Free energy of the two-species Widom–Rowlinson gas on a two-dimensional net with coordination 4 and 5

The infinite net has sites A, B and C in each cell (x,y). The bonds are A–B, A–B(1,0), A–C, A–C(0,−1), A–C(−1,−1), B–C, B–C(−1,0) and their translates, where a bare letter means cell 0. Each site is empty (0, with n = 0) or holds a particle a or b (n = 1). cᵢⱼ is 1 for two particles of different species and otherwise 0. The Boltzmann weight has a factor (1 − cᵢⱼ) for each bond and (1/4)^nᵢ for each site. Z sums these weights on a box of N sites with free boundaries. Bound p = lim (ln Z)/N, which is −βf per site.

Bounds are rounded outwards (lower ones down, upper ones up). Gaps and percentages come from the printed numbers.

Give the states 0, a, b independent probabilities (4/5, 1/5, 0) on every site, which breaks no exclusion. By Gibbs–Bogoliubov, p is at least any state's entropy plus its mean log weight, here 0.5004 + (1/5) ln(1/4), so p ≥ 0.2231.

Order the sites by y, then x, then letter, and write the weight as a product of one factor W per site, which depends on that site and on a few earlier ones, its shield. Summing over the last site turns its W into a number R(shield), and so on backwards, so each site multiplies Z by between min R and max R. Moving a positive factor from some sites in one W to their translates in another leaves p unchanged, and can make R more even. Each site is numbered 0, and its shield 1, 2, … is the first k of its list, but always includes those before the semicolon, with which it interacts.
A: C(0,−1), C(−1,−1); C(−1,0), A(−1,0), C(1,−1), C(2,−1), C(−2,0)
B: A, C(−1,0), A(−1,0); C(1,−1), C(0,−1), C(−2,0), C(2,−1)
C: B, A; C(−1,0), C(1,−1), C(0,−1), C(−2,0), C(2,−1)
Shield states are listed up to permuting the species. States that break an exclusion within the shield cannot occur, and are left out.

With nothing moved, only the sites that interact with site 0 matter.
A: W = (1 − c₀₁)(1 − c₀₂) · (1/4)^n₀, so R(00) = 1 + 2×1/4 = 3/2, R(0a) = R(a0) = R(aa) = 1 + 1/4 = 5/4, R(ab) = 1.
B: With the exclusion already obeyed on 2–3, W = (1 − c₀₁)(1 − c₀₂)(1 − c₀₃) · (1/4)^n₀, so R(000) = 1 + 2×1/4 = 3/2, R(a0b) = R(ab0) = R(abb) = 1, and otherwise R = 5/4.
C: With the exclusion already obeyed on 1–2, W = (1 − c₀₁)(1 − c₀₂) · (1/4)^n₀, so R(00) = 1 + 2×1/4 = 3/2, R(0a) = R(a0) = R(aa) = 1 + 1/4 = 5/4.
Hence 1 × 1 × 5/4 ≤ e^(3p) ≤ 3/2 × 3/2 × 3/2, and 0.074 ≤ p ≤ 0.406.

At k = 2, move factors from 1 of A to 0 of C; 1 of B to 0 of A; 2 of C to 0 of A; 1 of C to 0 of B and 1,2 of C to 0,1 of B.
A: W = (1 − c₀₁)(1 − c₀₂) · (1/4)^n₀ · (7/6)^n₁ · (5/6)^(2n₀), so R(00) = 1 + 2×25/144 = 97/72, R(0a) = 1 + 25/144 = 169/144, R(a0) = R(aa) = 7/6 + 175/864 = 1183/864, R(ab) = 7/6.
B: With the exclusion already obeyed on 2–3, W = (1 − c₀₁)(1 − c₀₂)(1 − c₀₃) · (1/4)^n₀ · (6/5)^(−n₀ + n₀n₁ + n₁), so R(000) = 1 + 2×5/24 = 17/12, R(00a) = R(0a0) = R(0aa) = 1 + 5/24 = 29/24, R(a0b) = R(ab0) = R(abb) = 6/5, and otherwise R = 3/2.
C: With the exclusion already obeyed on 1–2, W = (1 − c₀₁)(1 − c₀₂) · (1/4)^n₀ · (6/7)^n₀ · (6/5)^(n₁ − n₁n₂ + n₂), so R(00) = 1 + 2×3/14 = 10/7, R(0a) = R(a0) = R(aa) = 6/5 + 9/35 = 51/35.
Hence 7/6 × 6/5 × 10/7 ≤ e^(3p) ≤ 1183/864 × 3/2 × 51/35, and 0.231 ≤ p ≤ 0.366.

Next, arbitrary moved factors are optimized for each side separately, the lower one by a local search. The upper bound is then the Markov entropy decomposition, which replaces the entropy per site by that of a site given its shield. Gaps are relative to Δ ≈ 0.313, the midpoint of the best bounds.
k | shield states | p ≥ | p ≤ | gap/Δ | time
2 | 20 | 0.305 | 0.334 | 9.3% | 0.1 s
3 | 34 | 0.307 | 0.324 | 5.4% | 0.2 s
4 | 84 | 0.3106 | 0.3148 | 1.3% | 0.3 s
5 | 213 | 0.31307 | 0.31341 | 0.11% | 0.4 s
6 | 636 | 0.31312 | 0.31329 | 0.054% | 2 s
7 | 1,905 | 0.313203 | 0.313221 | 0.0058% | 39 s

Adding C(1,−1) for A, C(0,−1) for B and C(0,−1) for C at k = 5 divides the gap by 12, while adding C(−1,0) for A and C(−1,0) for C at k = 3 removes 41% of it. The Bethe approximation, 0.3118, lies 0.45% of Δ below the best lower bound. At k = 5, the upper bound is 0.406 with nothing moved, 0.3545 with one-site factors, 0.31424 with pairs, 0.31343 with triples and 0.31341 with four-site factors, as with all factors.

The local distribution that attains the k = 7 upper bound has, uncertified, ⟨nᵢ⟩ = 0.220, against 0.200 in the product state. With the weight (1/4)^(nᵢ) changed to w^(nᵢ), w = 25/101 gives p ≤ 0.311033 and w = 101/400 gives p ≤ 0.315420. As p is convex in ln w, with slope ⟨nᵢ⟩, chords to p ≥ 0.313203 prove 0.2180 ≤ ⟨nᵢ⟩ ≤ 0.2229, averaged over sites. For the entropy s = p − ⟨nᵢ⟩ ln(1/4) that means 0.6154 ≤ s ≤ 0.6223, out of ln 3 = 1.099.